Raising a lower bound with T1 and T2 operators, a few at a time: two O–O σ bonds and two lone pairs of trioxidane with its O1–O2–O3 angle at 155°

Trioxidane (H₂O₃, SMILES OOO, with its heavy atoms numbered from the left), with its O1–O2–O3 angle set to 155°. Bond lengths in Å: O1–O2, O2–O3 1.39. We keep 8 electrons in 6 atom-centred combinations of RHF/def2-SVP orbitals, and freeze the other 18. They are 1 = sp(O1→O2), 2 = sp(O2→O1), 3 = sp(O2→O3), 4 = sp(O3→O2), 5 = sp(O1), 6 = p(O1).

Let a_p and b_p remove an up and a down electron from orbital p, and E_pq = a_p†a_q + b_p†b_q. Then H = Σ h_pq E_pq + ½ Σ (pq|rs) (E_pq E_rs − δ_qr E_ps) is defined by these rounded integrals, with h_pq = h_qp and (pq|rs) = (qp|rs) = (rs|pq). Any others are set to zero. That can drop small repulsion integrals, apart from their mean field, which we add to h. With that and the rounding, this H is only a model of the active space. Energies are in millihartree.
h11 = −4704, h22 = −4176, h33 = −3836, h44 = −2656, h55 = −4692, h66 = −4369, h12 = −371, h13 = 105, h14 = −38, h15 = −309, h16 = 20, h23 = −198, h24 = −36, h25 = −91, h26 = 24, h34 = −410, h35 = 60, h36 = −46, h45 = −22, h56 = 3
(11|11) = 927, (11|22) = 517, (11|33) = 379, (11|44) = 233, (11|55) = 749, (11|66) = 758, (22|22) = 1021, (22|33) = 804, (22|44) = 380, (22|55) = 392, (22|66) = 414, (33|33) = 1021, (33|44) = 519, (33|55) = 306, (33|66) = 323, (44|44) = 939, (44|55) = 198, (44|66) = 206, (55|55) = 911, (55|66) = 742, (66|66) = 801
(12|12) = 14, (15|15) = 89, (16|16) = 54, (23|23) = 71, (25|25) = 5, (34|34) = 14, (56|56) = 107
(11|13) = −24, (11|14) = −6, (11|15) = 68, (11|16) = −8, (11|23) = −6, (11|24) = 16, (11|25) = 6, (11|35) = −8, (11|46) = 5, (22|12) = 15, (22|15) = 62, (22|23) = 13, (22|24) = 26, (22|25) = −38, (22|34) = −11, (22|35) = 8, (22|56) = −5, (33|12) = −9, (33|13) = 25, (33|15) = 41, (33|23) = 13, (33|24) = 6, (33|25) = −33, (33|34) = 14, (33|35) = 20, (33|36) = −21, (33|56) = −5, (44|12) = −7, (44|13) = 15, (44|14) = −10, (44|15) = 17, (44|23) = −5, (44|24) = −20, (44|25) = −12, (44|35) = 10, (44|36) = −10, (44|45) = −6, (55|12) = −18, (55|13) = −18, (55|16) = −8, (55|24) = 11, (55|25) = 17, (55|35) = −9, (55|46) = 6, (66|12) = −9, (66|13) = −19, (66|15) = 22, (66|16) = −9, (66|24) = 12, (66|25) = 9, (66|35) = −7, (66|46) = 6
(12|15) = 12, (15|25) = −10, (16|23) = 9, (16|56) = 29, (23|56) = 7

E₀ is the lowest energy of this finite-basis H for 8 electrons with total spin 0. ⟨H⟩ is linear in the moments γ_pq = ⟨E_pq⟩ and Γ(pq|rs) = ⟨E_pq E_rs⟩ − δ_qr γ_ps, the spin-free one- and two-electron reduced density matrices (RDMs). As H is real, we can take the state to be real, with γ_pq = γ_qp and Γ(pq|rs) = Γ(rs|pq) = Γ(qp|sr). Minimizing ⟨H⟩ over all values of the moments that meet a chosen set of necessary conditions is a semidefinite program, and gives a lower bound (the variational 2-RDM method, or bootstrap).

Our operators are the excitations E_pq, the triplet excitations M_pq = √6 b_p†a_q, the singlet pairs S_pq = b_q a_p + b_p a_q, the triplet pairs T_pq = √6 a_q a_p, the hole pairs S† and T†, and c_p = √2 a_p and c†. The square roots only clear fractions. Averaging a state over all directions of its spin leaves γ and Γ unchanged, so we always do so, for trial states too. Then γ and Γ determine the averages of our operators' products, through ⟨a_p†a_q⟩ = γ_pq/2, ⟨a_p†b_r†b_s a_q⟩ = [2Γ(pq|rs) + Γ(ps|rq)]/6 and ⟨a_p†a_r†a_s a_q⟩ = [Γ(pq|rs) − Γ(ps|rq)]/6, and the same with a and b exchanged.

The N-representability conditions that we impose are:
- Sum rules, two for the number of electrons and one for the total spin: Σ γ_pp = 8, Σ_r Γ(pq|rr) = 7γ_pq and Σ_r Γ(pr|rq) = −2γ_pq.
- The square O†O has ⟨O†O⟩ ≥ 0 for every real combination O of the operators in a chosen basis, so that their moment matrix ⟨A†B⟩ is positive semidefinite. It has a block for each type of operator, and the constant 1 counts as type E. Complete blocks give the P (S, T), Q (S†, T†) and G (E, M) conditions.

For a cubic operator O, the three-body terms cancel in the anticommutator {O†, O} = O†O + OO†, which we take as its square. So ⟨{O†, O}⟩ ≥ 0 is one more condition on the same moments (Erdahl). Cubic operators in the basis get blocks of their own, with entries ⟨{A†, B}⟩. The blocks Ec and Ma hold the products E_pq c_r (spin 1/2) and M_pq a_r (spin 3/2), and if complete they give the T2 condition. Sc and Ta hold S_pq c_r (spin 1/2) and T_pq a_r (spin 3/2), and give T1. Not all are independent, as S_pq c_r + S_qr c_p + S_rp c_q = 0. As in the T2′ condition, block Ec can also take linear operators L′ and L″, through ⟨(O + L′)†(O + L′) + (O + L″)(O + L″)†⟩ ≥ 0.

This H is small enough to diagonalize, so we do that first. To make a trial state, we take the main kets of the exact lowest state, and optimize and round their amplitudes. This trial state, which we don't normalize, gives an upper bound. In its kets, pq creates the singlet pair a_p†b_q† + a_q†b_p†, and pp creates a_p†b_p†.
ψ = 200|12 34 55 66⟩ + 177|22 34 55 66⟩ + 173|12 33 55 66⟩ + 136|12 44 55 66⟩ + 136|22 33 55 66⟩ + 136|22 44 55 66⟩ + 134|11 34 55 66⟩ + 130|11 33 55 66⟩ + 80|11 44 55 66⟩ − 40|14 33 55 66⟩ − 38|11 33 46 55⟩ − 36|12 33 46 55⟩ − 36|14 22 55 66⟩ + 27|12 33 45 66⟩ − 27|24 33 55 66⟩ + 25|11 33 45 66⟩ − 25|13 22 55 66⟩ + 25|13 44 55 66⟩ + 24|12 36 44 55⟩ + 23|11 24 55 66⟩ + 23|11 36 44 55⟩ − 20|12 35 44 66⟩ − 20|22 33 46 55⟩ + 18|23 44 55 66⟩ + 17|11 23 55 66⟩ − 17|11 35 44 66⟩ + 16|22 33 45 66⟩ + 15|22 36 44 55⟩ − 13|11 22 34 66⟩ − 13|22 35 44 66⟩ − 10|11 22 44 66⟩ − 10|11 25 44 66⟩ − 10|14 22 36 55⟩ − 10|15 22 33 66⟩ − 9|11 22 33 66⟩ − 8|11 22 34 55⟩ + 8|11 24 36 55⟩ − 6|11 22 33 55⟩ − 6|11 22 44 55⟩ + 6|14 22 35 66⟩ + 5|11 23 45 66⟩ − 5|11 25 34 66⟩ + 4|11 24 33 66⟩ − 4|11 26 33 55⟩ + 4|11 33 44 55⟩ + 4|15 24 33 66⟩ − 4|33 44 55 66⟩ − 3|11 22 55 66⟩ − 3|11 23 46 55⟩ + 3|11 24 33 55⟩ − 3|14 22 33 66⟩ − 3|14 23 55 66⟩ − 3|15 22 34 66⟩ − 3|15 23 44 66⟩ + 3|16 22 33 55⟩ − 2|11 23 44 66⟩ − 2|11 25 33 46⟩ + 2|11 33 44 56⟩ + 2|12 33 44 55⟩ + 2|12 33 44 56⟩ + 2|15 22 33 46⟩ − 2|16 22 34 55⟩ − 2|16 24 33 55⟩ − 2|16 33 44 55⟩
Its energy is U ≈ −21011.150, and its correlation energy, counted from the determinant of its most occupied natural orbitals, is 71. The orbitals hold 0.92, 1.08, 1.11, 0.94, 1.98 and 1.97 electrons. By the gap we mean U minus the lower bound, and by a gain or loss a rise or fall of the lower bound. We also use E₀ to judge our progress and decide when to stop.

We start with every linear and quadratic operator in the basis. The bound is then −21013.736.

At each step we look for single operators or small groups that would rule out the current minimizer, and shortlist them, mainly by cheap estimates that use ψ. We try each candidate by solving again, and keep the one that raises the bound most per operator. Those that we show or work through are picked afterwards: the winner, and a sample that favours large gains and violations. Choices are made before rounding, and ties or very near ties are broken arbitrarily. Gains, losses and computed bounds follow from the rounded gaps, so a very small gain or loss shows as zero. Moments, matrix entries, weights and other diagnostics are each rounded from unrounded values, so they can disagree in the last digits, or show as zero when small. Numbers are computed in floating point unless they are called proved. Proved bounds are rounded outwards, and the windows between them come from the printed numbers, as do percentages. By the minimizer we mean the optimal moments, taken near their analytic centre if they aren't unique.

The dual solution is a certificate: it writes ⟨H⟩ as the bound plus nonnegative terms, such as weighted squares. A term's slack is its value in ψ, so the slacks add up to the gap and show where the bound, or ψ, falls short. In a tight certificate, an operator's square can therefore have a large weight only if the operator nearly annihilates ψ. A certificate's split into squares isn't unique, so squares that we quote in different places can come from different splits.

Step 1. The gap is 2.586. We try 3 candidates.
Slack in each block or other part of the certificate, leaving out any that rounds to zero: E 1.27, M 0.36, S 0.21, S† 0.46, T† 0.29.
Terms with most slack, taking at most one from each block: the square of E33 + 0.89 E44 + 0.57 E22 − 2.41 + … with weight 290 has 0.6; the square of M33 − 0.99 M11 − 0.71 M21 + 0.57 M66 + … with weight 22 has 0.18; the square of S15† + 0.84 S66† + 0.81 S34† + 0.74 S44† + … with weight 43 has 0.16.
Gains from some candidates: S13c4, S22c4, S23c4, S33c4 and S44c3 → 0.009; S14c3, S23c4, S33c4, S44c2 and S44c3 → 0.060; S23c4, S33c4, S44c2 and S44c3 → 0.039.
A larger group can help where its members can't. So when progress is slow, we may also add many of a block's operators at once, and repeatedly drop those that the certificate needs least. Of the groups along the way that are small enough for one step (never over 14) and keep over 15% of the gain that the pruning starts with, we take the one that gains most per operator. Blocks that are hardly violated or lack fewer than four operators are left out. A dash means that the operators added gain too little to be worth pruning, or that pruning left no such group. In blocks Ec, Ma and Sc the pruning starts from only 64 of the missing operators.
block | lowest eigenvalue if complete | missing operators | gain from all | group left by pruning | its gain | per operator
Ec | −0.011 | 228 | 2.097 | – | – | –
Ma | −0.011 | 90 | 1.550 | M11a2, M12a3, M13a4, M14a5, M14a6, M21a4, M22a4, M31a3, M31a4, M32a3, M33a4, M43a4, M62a4, M63a4 | 0.270 | 0.019
Sc | −0.013 | 90 | 1.317 | S11c3, S11c4, S14c2, S23c1, S23c4, S33c2, S33c4, S33c6, S44c3, S44c5, S44c6 | 0.239 | 0.022
We keep S11c3, S11c4, S14c2, S23c1, S23c4, S33c2, S33c4, S33c6, S44c3, S44c5 and S44c6.

If a square averages to −v at the minimizer, forcing it up to zero should raise the bound by about kv²/2, where k is its stiffness. A new operator often gains more than that, since it allows other squares too. One extra solve gives the stiffness of every square: 1/k = gᵀ(∇²Φ)⁻¹g, where g is the gradient of that average with respect to the independent moments, and Φ = −μ Σ log det is the interior-point solver's barrier, summed over the blocks and scalar inequalities, at the central path's point with μ = gap/200.

Step 2. The gap is 2.347. We try 39 candidates, and show 6.
add | lowest eigenvector of the enlarged matrix | eigenvalue −v | eigenvector's square in ψ | k | kv²/2 | gain
S13c4 | 0.9 S44c3 + 0.4 S33c4 + 0.2 S23c4 − 0.1 S13c4 + … | −0.0013 | 0.0018 | 54000 | 0.046 | 0.059
S13c6 | 0.9 S44c3 + 0.3 S33c4 + 0.2 S23c4 + 0.016 S13c6 + … | −0.00019 | 0.0024 | 190000 | 0.003 | 0.010
S23c5 | 0.9 S44c3 + 0.4 S33c4 + 0.2 S23c4 − 0.03 S23c5 + … | −0.0010 | 0.0022 | 86000 | 0.043 | 0.048
S25c4 | 0.9 S44c3 + 0.3 S33c4 + 0.2 S23c4 + 0.03 S25c4 + … | −0.00059 | 0.0028 | 57000 | 0.010 | 0.020
S34c2 | 0.9 S44c3 + 0.4 S33c4 − 0.1 S23c1 − 0.1 S34c2 + … | −0.00082 | 0.0020 | 26000 | 0.009 | 0.021
S34c5 | 0.8 S44c3 + 0.5 S33c4 + 0.2 S23c4 − 0.1 S34c5 + … | −0.0013 | 0.0022 | 34000 | 0.029 | 0.048
We keep S13c4, which takes three electrons from sp(O1→O2), sp(O2→O3) and sp(O3→O2). The new certificate has S13c4 in the square of S44c3 + 0.38 S33c4 + 0.26 S23c4 − 0.09 S13c4 + …, with weight 48, and its cross terms with S13c4 supply −4.5 of the coefficient −18 of Γ(12|33) in ⟨H⟩.

Step 3. The gap is 2.288. We try 41 candidates, and show 8.
add | eigenvector | −v | in ψ | k | kv²/2 | gain
S14c3, S24c3, S33c5 | 0.6 S33c4 + 0.6 S44c3 + 0.3 S24c3 − 0.2 S14c3 + … | −0.0023 | 0.0031 | 4000 | 0.011 | 0.043
S14c3, S34c2 | 0.8 S44c3 + 0.4 S33c4 − 0.2 S34c2 − 0.2 S23c4 + … | −0.00057 | 0.0018 | 9400 | 0.002 | 0.009
S14c3, S34c2, S44c1 | 0.6 S44c3 + 0.5 S33c4 − 0.4 S23c4 − 0.3 S34c2 + … | −0.0014 | 0.0024 | 6100 | 0.006 | 0.017
S24c3, S24c6, S44c1 | 0.8 S44c3 + 0.5 S33c4 − 0.2 S14c2 − 0.2 S23c1 + … | −0.0011 | 0.0026 | 12000 | 0.007 | 0.021
S25c4 | 0.9 S44c3 + 0.3 S33c4 + 0.2 S23c4 + 0.02 S25c4 + … | −0.00037 | 0.0020 | 82000 | 0.006 | 0.013
S33c5 | 0.8 S44c3 + 0.5 S33c4 + 0.2 S23c4 − 0.06 S33c5 + … | −0.00088 | 0.0017 | 51000 | 0.020 | 0.038
S35c4 | 0.8 S44c3 + 0.4 S33c4 + 0.2 S23c4 + 0.07 S35c4 + … | −0.00057 | 0.0021 | 65000 | 0.011 | 0.022
S44c1 | 0.9 S44c3 + 0.4 S33c4 + 0.2 S23c4 − 0.05 S44c1 + … | −0.00034 | 0.0019 | 86000 | 0.005 | 0.013
We keep S33c5, which takes three electrons from sp(O2→O3) and sp(O1).

Step 4. The gap is 2.250. We try 42 candidates, and show 5.
Gains from some candidates: S13c2, S24c1 and S44c1 → 0.045; S14c3, S24c3 and S44c2 → 0.008; S22c3 and S44c1 → 0.027; S24c3, S24c6 and S44c1 → 0.019; S34c2 → 0.005.
We again add many operators at once and prune them. In blocks Ec, Ma and Sc the pruning starts from only 64 of the missing operators.
block | lowest eigenvalue if complete | missing operators | gain from all | group left by pruning | its gain | per operator
Ec | −0.011 | 228 | 1.761 | – | – | –
Ma | −0.011 | 90 | 1.256 | M11a2, M11a3, M12a3, M13a4, M14a5, M14a6, M21a2, M21a5, M22a4, M24a6, M33a4, M43a4, M62a4, M63a4 | 0.194 | 0.014
Sc | −0.011 | 77 | 0.981 | S11c2, S13c2, S14c3, S14c5, S15c2, S22c1, S22c3, S24c3, S26c4, S33c1, S44c1, S46c2, S55c2, S66c2 | 0.260 | 0.019
We keep S11c2, S13c2, S14c3, S14c5, S15c2, S22c1, S22c3, S24c3, S26c4, S33c1, S44c1, S46c2, S55c2 and S66c2.

Step 5. The gap is 1.990. We try 25 candidates, and show 7.
Gains from some candidates: S12c4 → 0.047; S14c6 → 0.054; S15c3 → 0.016; S16c2 → 0.009; S24c1 → 0.047; S25c3 → 0.052; S55c3 → 0.030.
We again add many operators at once and prune them. In blocks Ec and Ma the pruning starts from only 64 of the missing operators.
block | lowest eigenvalue if complete | missing operators | gain from all | group left by pruning | its gain | per operator
Ec | −0.0078 | 228 | 1.501 | – | – | –
Ma | −0.0076 | 90 | 1.018 | – | – | –
Sc | −0.0069 | 63 | 0.721 | S22c4, S23c5, S24c1, S34c6, S44c2 | 0.129 | 0.026
We keep S14c6, which takes three electrons from sp(O1→O2), sp(O3→O2) and p(O1).

Step 6. The gap is 1.936. We try 27 candidates, and show 6.
Terms with most slack: the square of E22 + 0.91 E33 − 0.65 E21 − 1.9 + … with weight 210 has 0.41; the square of S23c4 − 0.68 S22c1 − 0.6 S24c3 − 0.56 S11c2 + … with weight 24 has 0.21; the square of M33 − 0.76 M21 − 0.74 M11 + 0.6 M66 + … with weight 26 has 0.16.
add | eigenvector | −v | in ψ | k | kv²/2 | gain
S15c3 | 0.6 S23c4 − 0.4 S24c3 + 0.3 S44c3 + 0.07 S15c3 + … | −0.00043 | 0.0034 | 31000 | 0.003 | 0.009
S16c3, S22c6, S23c6 | 0.4 S23c4 + 0.3 S22c1 + 0.3 S33c1 + 0.3 S14c2 + … | −0.0018 | 0.0029 | 13000 | 0.021 | 0.040
S23c5 | 0.7 S23c4 − 0.4 S24c3 + 0.3 S44c3 − 0.07 S23c5 + … | −0.00085 | 0.0028 | 67000 | 0.024 | 0.041
S24c1 | 0.5 S11c2 + 0.4 S14c2 + 0.4 S23c1 − 0.4 S24c1 + … | −0.0033 | 0.0028 | 5600 | 0.030 | 0.040
S55c3 | 0.5 S23c4 − 0.4 S33c4 − 0.4 S24c3 + 0.016 S55c3 + … | −0.00071 | 0.0027 | 80000 | 0.020 | 0.040
S55c4 | 0.5 S23c4 − 0.4 S33c4 − 0.4 S24c3 + 0.018 S55c4 + … | −0.00084 | 0.0025 | 74000 | 0.026 | 0.049
We keep S55c4, which takes three electrons from sp(O3→O2) and sp(O1).

Step 7. The gap is 1.887. We try 24 candidates, and show 10.
add | eigenvector | −v | in ψ | k | kv²/2 | gain
S12c4 | 0.6 S14c2 + 0.4 S11c2 + 0.4 S23c1 + 0.3 S12c4 + … | −0.0023 | 0.0022 | 11000 | 0.029 | 0.038
S16c2 | 0.4 S22c1 + 0.4 S23c4 + 0.3 S14c2 + 0.06 S16c2 + … | −0.00060 | 0.0030 | 20000 | 0.004 | 0.009
S16c3 | 0.3 S14c3 − 0.3 S13c2 − 0.3 S33c1 − 0.06 S16c3 + … | −0.00033 | 0.0025 | 48000 | 0.003 | 0.010
S23c5 | 0.7 S23c4 − 0.4 S24c3 + 0.4 S44c3 − 0.06 S23c5 + … | −0.00072 | 0.0025 | 77000 | 0.020 | 0.037
S24c1 | 0.5 S11c2 + 0.4 S23c1 + 0.4 S14c2 − 0.4 S24c1 + … | −0.0033 | 0.0029 | 5500 | 0.030 | 0.038
S25c3 | 0.6 S23c4 − 0.4 S24c3 + 0.4 S44c3 + 0.07 S25c3 + … | −0.00094 | 0.0023 | 31000 | 0.014 | 0.034
S25c4 | 0.6 S23c4 − 0.4 S24c3 + 0.3 S44c3 + 0.1 S25c4 + … | −0.0010 | 0.0025 | 19000 | 0.010 | 0.024
S46c1 | 0.8 S44c3 + 0.4 S23c4 + 0.2 S33c4 − 0.08 S46c1 + … | −0.00031 | 0.0014 | 85000 | 0.004 | 0.012
S56c1 | 0.4 S13c2 − 0.4 S23c1 − 0.4 S14c3 + 0.018 S56c1 + … | −0.00050 | 0.0032 | 42000 | 0.005 | 0.010
S56c2 | 0.4 S13c2 − 0.4 S23c1 + 0.4 S33c1 + 0.016 S56c2 + … | −0.00047 | 0.0032 | 42000 | 0.005 | 0.010
We keep S12c4, which takes three electrons from sp(O1→O2), sp(O2→O1) and sp(O3→O2). To see why S14c2 and S12c4 go together, note that (S14c2)†|12 34 55 66⟩ = −0.5 (S12c4)†|12 34 55 66⟩ and (S14c2)†|14 23 55 66⟩ = (S12c4)†|12 34 55 66⟩. In ψ, |12 34 55 66⟩ and |14 23 55 66⟩ have amplitudes 200 and −3, so they cancel in the adjoint of S14c2 + 0.52 S12c4. Its square averages to 0.050 in ψ, against 0.69 for S14c2 alone. The new certificate has S12c4 in the square of S14c2 + 0.68 S11c2 + 0.5 S12c4 + 0.46 S23c1 + …, with weight 13, and its cross terms with S12c4 supply −5.9 of the coefficient −22 of Γ(22|34) in ⟨H⟩.

Step 8. The gap is 1.849. We try 26 candidates, and show 6.
add | eigenvector | −v | in ψ | k | kv²/2 | gain
S13c5 | 0.5 S23c4 − 0.4 S23c1 + 0.3 S13c2 − 0.05 S13c5 + … | −0.00046 | 0.0030 | 65000 | 0.007 | 0.019
S16c5 | 0.5 S23c1 − 0.5 S13c2 − 0.4 S23c4 + 0.017 S16c5 + … | −0.00046 | 0.0031 | 45000 | 0.005 | 0.012
S22c4 | 0.5 S14c3 − 0.4 S13c4 − 0.3 S33c1 + 0.3 S22c4 + … | −0.0016 | 0.0021 | 12000 | 0.015 | 0.028
S23c5 | 0.6 S23c4 + 0.4 S44c3 − 0.3 S24c3 − 0.06 S23c5 + … | −0.00069 | 0.0022 | 110000 | 0.026 | 0.044
S44c2 | 0.4 S44c2 + 0.4 S23c1 + 0.3 S11c2 + 0.3 S22c1 + … | −0.00085 | 0.0027 | 7900 | 0.003 | 0.007
S46c1 | 0.7 S44c3 + 0.4 S23c4 + 0.3 S33c4 − 0.08 S46c1 + … | −0.00032 | 0.0013 | 82000 | 0.004 | 0.012
We keep S23c5, which takes three electrons from sp(O2→O1), sp(O2→O3) and sp(O1).

Step 9. The gap is 1.805. We try 25 candidates, and show 7.
Slack by part: E 0.70, M 0.22, S 0.04, S† 0.29, T† 0.21, Sc 0.35.
add | eigenvector | −v | in ψ | k | kv²/2 | gain
S16c4 | 0.7 S44c3 + 0.5 S23c4 − 0.2 S24c3 + 0.09 S16c4 + … | −0.00039 | 0.0013 | 75000 | 0.006 | 0.015
S22c4 | 0.4 S14c3 − 0.4 S13c4 + 0.3 S44c3 + 0.3 S22c4 + … | −0.0018 | 0.0020 | 12000 | 0.019 | 0.036
S35c1 | 0.4 S13c2 − 0.4 S23c1 + 0.4 S33c1 + 0.08 S35c1 + … | −0.00042 | 0.0028 | 23000 | 0.002 | 0.005
S36c1 | 0.5 S14c2 + 0.4 S23c4 + 0.3 S33c1 − 0.06 S36c1 + … | −0.00040 | 0.0023 | 59000 | 0.005 | 0.014
S44c2 | 0.4 S44c2 − 0.3 S23c4 + 0.3 S23c1 + 0.3 S11c2 + … | −0.0012 | 0.0022 | 7600 | 0.005 | 0.013
S56c1 | 0.5 S13c2 − 0.4 S14c3 − 0.4 S23c1 + 0.017 S56c1 + … | −0.00041 | 0.0028 | 42000 | 0.004 | 0.008
S66c4 | 0.7 S44c3 + 0.5 S33c4 + 0.3 S22c1 − 0.011 S66c4 + … | −0.00021 | 0.0012 | 120000 | 0.003 | 0.008
We keep S22c4, which takes three electrons from sp(O2→O1) and sp(O3→O2).

Step 10. The gap is 1.769. We try 35 candidates, and show 6.
add | eigenvector | −v | in ψ | k | kv²/2 | gain
S15c4 | 0.6 S14c3 − 0.6 S13c4 − 0.3 S14c2 − 0.1 S15c4 + … | −0.00077 | 0.0018 | 24000 | 0.007 | 0.017
S35c2, S36c2 | 0.5 S14c2 + 0.5 S33c1 + 0.4 S11c2 + 0.3 S22c1 + … | −0.0014 | 0.0026 | 10000 | 0.010 | 0.030
S35c2, S36c2, S44c2 | 0.4 S11c2 − 0.4 S44c2 + 0.3 S33c1 + 0.3 S22c1 + … | −0.0020 | 0.0034 | 4200 | 0.008 | 0.036
S36c2 | 0.5 S14c2 + 0.4 S13c4 + 0.3 S11c2 − 0.1 S36c2 + … | −0.00090 | 0.0019 | 31000 | 0.013 | 0.027
S44c2 | 0.5 S14c3 + 0.5 S44c2 + 0.4 S23c1 − 0.3 S13c2 + … | −0.00090 | 0.0025 | 11000 | 0.004 | 0.011
S45c2 | 0.5 S14c3 − 0.5 S13c4 − 0.4 S14c2 + 0.08 S45c2 + … | −0.00053 | 0.0019 | 35000 | 0.005 | 0.011
We keep S36c2, which takes three electrons from sp(O2→O1), sp(O2→O3) and p(O1).

Step 11. The gap is 1.742. We try 43 candidates, and show 7.
Gains from some candidates: S11c6 → 0.019; S12c5 → 0.016; S16c2 → 0.016; S22c5 → 0.019; S34c6 and S44c2 → 0.019; S46c1 → 0.018; S46c3 → 0.018.
We again add many operators at once and prune them. In blocks Ec and Ma the pruning starts from only 64 of the missing operators.
block | lowest eigenvalue if complete | missing operators | gain from all | group left by pruning | its gain | per operator
Ec | −0.0064 | 228 | 1.253 | – | – | –
Ma | −0.0057 | 90 | 0.776 | – | – | –
Sc | −0.0045 | 57 | 0.473 | S12c6, S25c1, S34c6, S35c2, S36c5, S44c2, S45c2, S46c1 | 0.162 | 0.020
We keep S12c6, S25c1, S34c6, S35c2, S36c5, S44c2, S45c2 and S46c1.

At step 2 we also tried adding many operators at once and pruning them, but got no better small group. With 41 operators added, the bound is −21012.730 and the gap is 1.580. We stop here to keep the program small.

To judge what completing one block would gain, we can add up kv²/2 over the negative eigenvectors that it would have at the last minimizer:
block | lowest eigenvalue | Σ kv²/2 | gain
Ec | −0.0062 | 2.6 | 1.091
Ma | −0.0042 | 0.70 | 0.620
Sc | −0.0032 | 0.16 | 0.311
Ta | 0.0001 | 0 | 0.000
Completing every cubic block would leave a gap of 0.488.

The sum-of-squares certificate for the conditions that we chose, rounded to rational numbers and verified in exact arithmetic, proves E₀ ≥ −21012.730. These are some of its main squares:
weight | operator | slack
230 | E33 + 0.83 E22 − 0.44 E34 − 1.38 + … | 0.29
75 | S44c3 + 0.48 S33c4 + 0.32 S22c1 + 0.3 S23c4 + … | 0.10
30 | S23c4 − 0.74 S22c1 − 0.58 S24c3 − 0.53 S11c2 + … | 0.12
15 | S14c3 − 0.78 S13c4 − 0.74 S22c1 − 0.55 S14c2 + … | 0.07
12 | S44c2 − 0.71 S33c2 + 0.61 S13c4 − 0.5 S33c1 + … | 0.10
9.3 | S14c2 + 0.59 S12c4 + 0.55 S33c1 + 0.52 S11c2 + … | 0.04
Note that S44c3|13 44 55 66⟩ = −2 S23c4|12 34 55 66⟩. These kets have amplitudes 25 and 200 in ψ, so they cancel in S44c3 + 0.25 S23c4. Its square averages to 0.055 in ψ, against 0.089 for S44c3 alone.
Note that S24c3|12 34 55 66⟩ = S23c4|12 34 55 66⟩ and S24c3|14 23 55 66⟩ = S23c4|12 34 55 66⟩. In ψ, |12 34 55 66⟩ and |14 23 55 66⟩ have amplitudes 200 and −3, so they cancel in S24c3 − 0.98 S23c4. Its square averages to 0.18 in ψ, against 0.62 for S24c3 alone.
Note that (S13c4)†|12 34 55 66⟩ = (S14c3)†|12 34 55 66⟩ and (S13c4)†|14 23 55 66⟩ = (S14c3)†|12 34 55 66⟩. In ψ, |12 34 55 66⟩ and |14 23 55 66⟩ have amplitudes 200 and −3, so they cancel in the adjoint of S13c4 − 0.98 S14c3. Its square averages to 0.34 in ψ, against 0.65 for S13c4 alone.

With the trial state, we have proved −21012.730 ≤ E₀ ≤ −21011.150, a window of 1.580, or 2.2% of ψ's correlation energy. Our earlier diagonalization gave E₀ ≈ −21011.612, so the lower bound is off by 1.118 and the upper by 0.462.